A moment hierarchy for spins 5/2 on a closed ladder of 8 rungs with crossed diagonals

All 16 sites have spin s = 5/2. H = Σ J Sᵢ·Sⱼ over 40 bonds:
J = 4 on 1–2, 1–8, 2–3, 3–4, 4–5, 5–6, 6–7, 7–8, 9–10, 9–16, 10–11, 11–12, 12–13, 13–14, 14–15, 15–16
J = 2 on 1–9, 2–10, 3–11, 4–12, 5–13, 6–14, 7–15, 8–16
J = 1 on 1–10, 1–16, 2–9, 2–11, 3–10, 3–12, 4–11, 4–13, 5–12, 5–14, 6–13, 6–15, 7–14, 7–16, 8–9, 8–15
It has 2.8×10¹² states and 32 site symmetries. Enclose its ground-state energy E₀.

Bounds are rounded outwards (lower ones down, upper ones up). Gaps and percentages come from the printed bounds.

Luttinger–Tisza. The matrix J has det(x − J) = (x + 8)²(x + 2)²(x − 2)²(x − 4)(x − 12)(x² − 4x − 46)²(x² + 4x − 14)². Its lowest eigenvalue is −8 (2-fold), so J + μ ⪰ 0 for μ = 8. Then H + ½Σ μSᵢ² is a sum of squares, and E₀ ≥ −½Σ μ s(s+1) = −½(16×8×8.75) ≥ −560.00. With s² instead, unentangled states have ⟨H⟩ ≥ −400.00.

Or split H into solvable pieces and their symmetry images, and add up the minima. S(A) sums the spins on the sites A:
  0.5 S(1,2,9,10)² ≥ 0 [8 images]
  1.5 S₁·S(2,8) ≥ −1.5×(5/2)×(5 + 1) = −22.5 [16 images]
Pairs in several pieces get their full J: 2×1.5 + 1 = 4 on 1–2; 2×1 = 2 on 1–9 (and pairs equivalent by symmetry). Subtract the squares' s(s+1) terms, 16×8.75 = 140. So E₀ ≥ −16×22.5 − 140 = −500. Luttinger–Tisza's optimum would make 1.5 S₁·S(2,8) ≈ −26.2, below its minimum.

Matrix-product states of spin 0 keeping 10, 30, 100 and 300 multiplets (67 s) certify E₀ ≤ −451.34, −461.47, −465.06 and −465.94. From below, minimize ⟨H⟩ over moments that obey ⟨O†O⟩ ≥ 0 for O in a growing span of operators, and two commutator conditions that any ground state meets. Quadratics are Sᵢ·Sⱼ, Sᵢ×Sⱼ and the symmetric traceless tensors SᵢᵃSⱼᵇ (also with i = j). Gaps are relative to the best trial energy, −465.94:
  the identity and the 16 spins, which is Luttinger–Tisza with the best μ (9 moments, <0.1 s): E₀ ≥ −560.00, gap 20%
  + quadratics on the 40 bonds (125 moments, 0.1 s): E₀ ≥ −470.09, gap 0.89%
  + quadratics on 72 pairs within distance 2 (248 moments, 0.2 s): E₀ ≥ −469.32, gap 0.73%
  + quadratics on all 120 pairs (296 moments, 0.4 s): E₀ ≥ −467.94, gap 0.43%
  + ⟨[H, Sᵢ·Sⱼ×Sₖ]⟩ = 0 (296 moments, 0.3 s): E₀ ≥ −467.90, gap 0.42%
  + ⟨[O†, [H, O]]⟩ ≥ 0 (296 moments, 2 s): E₀ ≥ −467.41, gap 0.32%
  + Sᵢ(Sⱼ·Sₖ) and Sᵢ·Sⱼ×Sₖ on connected sites (2302 moments, 18 s): E₀ ≥ −466.28, gap 0.073%
So −29.143 ≤ E₀/16 ≤ −29.121. Entanglement gains at least −400 + 465.94 = 65.94, and the enclosure's width, 0.34, is 0.52% of that.

The quadratics gain 92.06 in reaching −467.94. That bound falls to −473.21 (6% of the gain lost) without Sᵢ·Sⱼ, falls to −531.65 (69% of the gain lost) without Sᵢ×Sⱼ and falls to −468.00 (under 1% of the gain lost) without the tensors.

Uncertified mean ⟨Sᵢ·Sⱼ⟩ in the last relaxation (trial state in brackets), for 112 of the 120 pairs:
  distance 1: −7.24 (−7.23) on 16 pairs like 1–2, −2.17 (−2.32) on 8 pairs like 1–9, 1.97 (2.13) on 16 pairs like 1–10
  distance 2: 5.71 (5.71) on 16 pairs like 1–3, −1.79 (−1.95) on 16 pairs like 1–11
  distance 3: −5.44 (−5.45) on 16 pairs like 1–4, 1.74 (1.91) on 16 pairs like 1–12
  distance 4: 5.22 (5.22) on 8 pairs like 1–5
The pieces' gap of 7.3% arises as the trial state's unrounded correlations give 0.5 S(1,2,9,10)² ≈ 2.7 against 0 and 1.5 S₁·S(2,8) ≈ −21.70 against −22.5.

With ⟨H⟩ at most the trial energy, quadratics and commutators certify that in any ground state ⟨Sᵢ·Sⱼ⟩, averaged over the 16 pairs like 1–10, is in [−2.47, 4.59], which leaves its sign open. Likewise S(S+1) ≤ 2.4, so the total spin is at most 1.